Li²⁺ in a spherical cavity: Temple and Lehmann bounds

In atomic units, H = −½∇² − 3/r acts in the 3D continuum region r < 1.5, with ψ = 0 at r = 1.5. Enclose E, the lowest level with ℓ = 3. Levels are counted within that sector.

Bounds, including intermediate ones, are rounded outwards (lower ones down, upper ones up). Gaps and percentages come from the printed numbers.

If E < ρ ≤ E₂, the second level, then (H − E)(H − ρ) ≥ 0. That gives Temple's E ≥ ⟨H⟩ − variance/(ρ − ⟨H⟩) whenever ⟨H⟩ < ρ. Removing the wall at r = 1.5 lowers every level, to the Coulomb level n = 3 + 2 = 5, so E₂ ≥ −3²/(2·5²) = −0.1800. A share 0.11 of the kinetic energy holds −3/r above its level n = 4, −(9/32)/0.11. The other 0.89 sees the empty cavity, whose second level exceeds 24.11, so E₂ ≥ 0.89·24.11 − (9/32)/0.11 ≥ 18.90. The tangent 3/r ≤ (27/32)/r² + 8/3 turns the empty cavity's Bessel order 7/2 into 13/4. That function's second positive zero exceeds 10.09, so E₂ ≥ 10.09²/4.5 − 8/3 ≥ 19.95. Rounding down, take ρ = 19.

Put r = 1.5x and write the radial function as r³ f(x). On 0 < x < 1,
  Hf = [−2x f″ − 16f′ − 18f]/(9x).
The measure is x⁸ dx, and f needs f(1) = 0. The first three basis functions are
  f₁ = 1 − x,  Hf₁ = −(2/9)/x + 2
  f₂ = x − x²,  Hf₂ = −(16/9)/x + 2 + 2x
  f₃ = x² − x³,  Hf₃ = −4 + (14/3)x + 2x²
i, j | ⟨fᵢ, fⱼ⟩ | ⟨fᵢ, Hfⱼ⟩ | ⟨Hfᵢ, Hfⱼ⟩
1, 1 | 1/495 | 31/1620 | 193/567
1, 2 | 1/660 | 14/891 | 1993/5670
2, 2 | 1/858 | 11/810 | 3956/10395
1, 3 | 1/858 | 13/990 | 961/2673
2, 3 | 1/1092 | 76/6435 | 1073/2673
3, 3 | 1/1365 | 191/18018 | 2786/6435

Alone, f₁ has ⟨H⟩ = 341/36 ≈ 9.47 and variance 78.77. Subtracting 78.77/9.53 ≈ 8.27 gives E ≥ 1.20.
The 2×2 secular equation 27ε² − 974ε + 5954 = 0 has roots 7.7991 and 28.276 (rounded up), so E ≤ 7.7991. Lehmann's vector, which maximizes the Temple bound, is near
  f = 11f₁ − 9f₂ = 11 − 20x + 9x²,
  Hf = (122/9)/x + 4 − 18x,
with ⟨H⟩ = 70499/9000 ≈ 7.8332 and variance 0.8310. Subtracting 0.8310/11.17 ≈ 0.0744 gives E ≥ 7.7588.
The 3×3 secular equation 324ε³ − 28353ε² + 594412ε − 3062332 = 0 has roots 7.7866, 20.495 and 59.229 (rounded up), so E ≤ 7.7866. Lehmann's vector is near
  f = 9f₁ − 12f₂ + 4f₃ = 9 − 21x + 16x² − 4x³,
  Hf = (58/3)/x − 22 − (16/3)x + 8x²,
with ⟨H⟩ = 16735/2148 ≈ 7.790968 and variance 0.15887. Subtracting 0.15887/11.209 ≈ 0.014173 gives E ≥ 7.7767.

More polynomials close the gap, which is given relative to Δ = E₂ − E ≈ 12.6:
functions | Ritz upper | Temple with Ritz's vector | Lehmann lower | gap/Δ | seconds
1 | 9.5 | 1.2 | 1.2 | 0.66 | 0.001
2 | 7.800 | 7.597 | 7.758 | 0.0033 | 0.002
3 | 7.7866 | 7.7608 | 7.7774 | 7.3e-4 | 0.004
4 | 7.78398 | 7.78213 | 7.78346 | 4.1e-5 | 0.005
6 | 7.78390315 | 7.78390024 | 7.78390218 | 7.7e-8 | 0.007

The lower bound that each floor gives, with three functions (the last is min Hψ/ψ for a polynomial with one node):
floor | ρ | Lehmann
free atom | −0.18 | no bound
shared kinetic energy | 18.9 | 7.77730
inverse-square tangent | 19.95 | 7.77886
local energy | 20.3 | 7.77958
At ρ = 19, raising the lower bound from 7.7774 to 7.78390218 closes 71% of the 3-function gap.

Local-energy bounds on the lowest level at four values of ℓ:
ℓ | lower | upper
0 | −4.430 | −4.429
1 | 0.556 | 0.557
2 | 4.038 | 4.039
3 | 7.783 | 7.784
So E lies above the lowest levels of ℓ = 0, 1 and 2.